Fermions at fillings 3/8, 1/2 and 2/3 of the lowest Landau level, with V₁ = 1, V₃ = 0.3, V₅ = 0.3 and V₇ = 0.5

Spin-polarized fermions on the infinite plane are confined to the lowest Landau level, with ν particles per flux quantum. A pair with relative angular momentum m costs Vₘ, with V₁ = 1, V₃ = 0.3, V₅ = 0.3 and V₇ = 0.5, and all others zero. We bound e, the least energy per particle, in this projected model.

Bounds are rounded outwards: lower ones down, and upper ones (the trial states' energies) up. Gaps and percentages come from the printed numbers.

The guiding centres Rⱼ have a structure factor s = ⟨|Σⱼ exp(ik·Rⱼ)|²⟩/N ≥ 0, averaged over angles and without the mean density's peak. Write x = k² and [f] = ∫s f exp(−x/2) dx. A particle has on average aₘ = 2ν − 2(−1)ᵐ + [Lₘ] ≥ 0 partners of relative angular momentum m, with Laguerre's Lₘ(x). The statistics make aₘ = 0 for even m. Pairs of holes can't be negative in number either, so aₘ ≥ 8 − 4/ν for odd m. With U = L₁ + 0.3L₃ + 0.3L₅ + 0.5L₇ = 21/10 − (69/10)x + (36/5)x² − (52/15)x³ + (19/24)x⁴ − (9/100)x⁵ + (7/1440)x⁶ − (1/10080)x⁷, e = ½ΣVₘaₘ = 2.1ν + 2.1 + [U]/2. Since s ≥ 0, any W ≤ U has [W] ≤ [U]. A certificate is a W whose moment the constraints bound from below. Interval arithmetic proves each inequality for all x > 0.

Those are the pair constraints. For three-fermion operators O, ⟨O†O + OO†⟩ ≥ 0 gives matrix conditions on the same unknowns. T2 is for a pair with odd m and a hole with angular momentum j about it, up to some m + j. Its diagonal is aₘ/4 + [ψ] ≥ 1, where ψ = 2(i!/(i + l)!) xˡ Lᵢ⁽ˡ⁾(x)² exp(−x/2), i = min(m, j) and l = |m − j|. T1 is for three particles, up to some total angular momentum, and starts with 3a₁ + a₃ ≥ 16 − 16/(3ν).

ν = 3/8. Use T2 for m = 5 and j = 3, with ψ = (1/10)x²(10 − 10x + (5/2)x² − (1/6)x³)² exp(−x/2). The optimum with pair constraints alone violates it, with a₅/4 + [ψ] = 0.504.
W = −0.9433L₀ + 0.3907L₁ − 0.5725L₂ − 0.3142L₄ + 0.1151L₅ − 0.1474L₆ + 0.3891L₇ − 0.0494L₈ + 0.0121L₁₀ + 0.0058L₁₁ + 0.2352ψ = −1.114 − 0.1933x + 4.1337x²/2 − 10.2073x³/6 + 12.6658x⁴/24 − 10.3642x⁵/120 + 6.4137x⁶/720 − 3.3599x⁷/5040 + 1.4521x⁸/40320 − 0.44x⁹/362880 + 0.0759x¹⁰/3628800 − 0.0058x¹¹/39916800 + 0.2352ψ ≤ U

x | 0.5 | 1.3 | 2 | 3.4 | 5.1 | 7 | 10 | 15
U | 0.063 | −0.369 | −0.548 | −2.492 | −3.984 | −4.101 | −27.85 | −26.27
W | −0.732 | −0.369 | −0.608 | −2.492 | −3.985 | −4.901 | −31.30 | −36.46

So [W] = −5.5956 + 2.228ν + 0.3907a₁ + 0.0563a₅ + 0.3891a₇ + 0.0058a₁₁ + 0.2352(a₅/4 + [ψ] − 1), and e ≥ 2.8875 − 2.38005 = 0.50745.

ν = 1/2. Use T2 for m = 1 and j = 5, with ψ = (1/60)x⁴(5 − x)² exp(−x/2). The optimum with pair constraints alone violates it, with a₁/4 + [ψ] = 0.525.
W = −1.693L₀ + 0.085L₁ − 0.843L₂ − 0.379L₄ − 0.147L₆ + 0.5L₇ + 0.34ψ = −2.477 + 0.499x + 5.178x²/2 − 13.044x³/6 + 14.916x⁴/24 − 9.618x⁵/120 + 3.353x⁶/720 − 0.5x⁷/5040 + 0.34ψ ≤ U

x | 0.5 | 1 | 2 | 4 | 5.5 | 7 | 10 | 17
U | 0.063 | −0.360 | −0.548 | −3.374 | −3.893 | −4.101 | −27.85 | −105
W | −1.810 | −0.962 | −0.550 | −3.517 | −3.899 | −4.837 | −38.16 | −107

So [W] = −6.954 + 4.954ν + 0.5a₇ + 0.34(a₁/4 + [ψ] − 1), and e ≥ 3.15 − 2.2385 = 0.9115.

ν = 2/3.
W = −1.21L₀ + 0.24L₁ − 0.54L₂ − 0.21L₄ + 0.19L₅ − 0.06L₆ + 0.5L₇ = −1.09 − 2.41x + 9.7x²/2 − 17.36x³/6 + 17.34x⁴/24 − 10.33x⁵/120 + 3.44x⁶/720 − 0.5x⁷/5040 ≤ U

x | 0.5 | 1 | 2.1 | 4 | 6 | 10 | 16.2
U | 0.063 | −0.360 | −0.623 | −3.374 | −3.711 | −27.85 | −35.21
W | −1.402 | −0.902 | −0.630 | −3.548 | −3.793 | −31.14 | −44.88

So [W] = −194/75 + 0.24(a₁ − 2) + 0.19(a₅ − 2) + 0.5(a₇ − 2), and e ≥ 3.5 − 97/75 = 331/150.

Upper bounds come from Hartree–Fock states. Uniform occupation gives 2νΣVₘ, and each density wave adds its direct energy less its exchange. Laughlin's 1/p state has aₘ = 0 for m < p, so its energy is at most the largest that the constraints then allow. Each crystal starts as named and is iterated towards self-consistency, which changes its pattern where marked. Two crystals that converged poorly, and one with nearly the same aₘ as another, are left out.

State | ν = 3/8 | ν = 1/2 | ν = 2/3
uniform occupation | 1.58 | 2.100 | 2.800
stripes | 1.15 (period 3.3) | 1.719 (period 3.3) | 2.585 (period 3.3)
triangular Wigner crystal | 1.16 | 1.647 | 2.621 (of holes)
triangular crystal of 2-particle bubbles | 1.35 | 1.898 (partly rearranged) | –
triangular crystal of 3-particle bubbles | 1.32 | 1.884 | 2.674 (of holes)
triangular crystal of 4-particle bubbles | 1.38 | – | –
domains of Laughlin's 1/3 and 2/3 | 1.86 | 2.440 | 2.880

Optimized lower bounds follow, first from the pair constraints up to a given m, and last with one group of them left out.

Constraints | ν = 3/8 | ν = 1/2 | ν = 2/3 | Time
m ≤ 7 | 0.37 | 0.878 | 2.221 | 0.04 s
m ≤ 11 | 0.46 | 0.927 | 2.277 | 0.06 s
m ≤ 15 | 0.47 | 0.927 | 2.279 | 0.08 s
m ≤ 19 | 0.47 | 0.931 | 2.283 | 0.09 s
pairs and T1 to 15 | 0.49 | 1.273 | 2.283 | 0.2 s
pairs and T2 to 4 | 0.47 | 0.931 | 2.283 | 0.1 s
pairs and T2 to 10 | 0.55 | 1.267 | 2.305 | 0.6 s
pairs and T1 to 15 and T2 to 16 | 0.63 | 1.343 | 2.328 | 1.7 s
m ≤ 19 without aₘ ≥ 0 | −0.03 | 0.820 | 2.283 | –
m ≤ 19 without hole pairs | – | – | 1.946 | –

With gaps relative to the best trial energy:
At ν = 3/8, 0.63 ≤ e ≤ 1.15 (45%); T1 and T2 close 24% of the gap that pairs leave.
At ν = 1/2, 1.343 ≤ e ≤ 1.647 (18%); T1 and T2 close 58% of the gap that pairs leave.
At ν = 2/3, 2.328 ≤ e ≤ 2.585 (9.9%); T1 and T2 close 15% of the gap that pairs leave.

The first amplitudes at the relaxations' optima are uncertified, and 0 means under 0.0005.

m | 1 | 3 | 5 | 7
ν = 3/8: aₘ with pair constraints | 0 | 3.20 | 0 | 0
with T1 and T2 | 0 | 3.10 | 1.07 | 0.02
in the best trial state | 0.71 | 2.03 | 1.44 | 1.07
ν = 1/2: aₘ with pair constraints | 0.37 | 4.55 | 0.41 | 0
with T1 and T2 | 0.78 | 3.29 | 1.70 | 0.82
in the best trial state | 1.17 | 2.58 | 1.99 | 1.50
ν = 2/3: aₘ with pair constraints | 2.00 | 3.22 | 2.00 | 2.00
with T1 and T2 | 2.00 | 3.39 | 2.13 | 2.00
in the best trial state | 2.27 | 2.91 | 2.62 | 2.47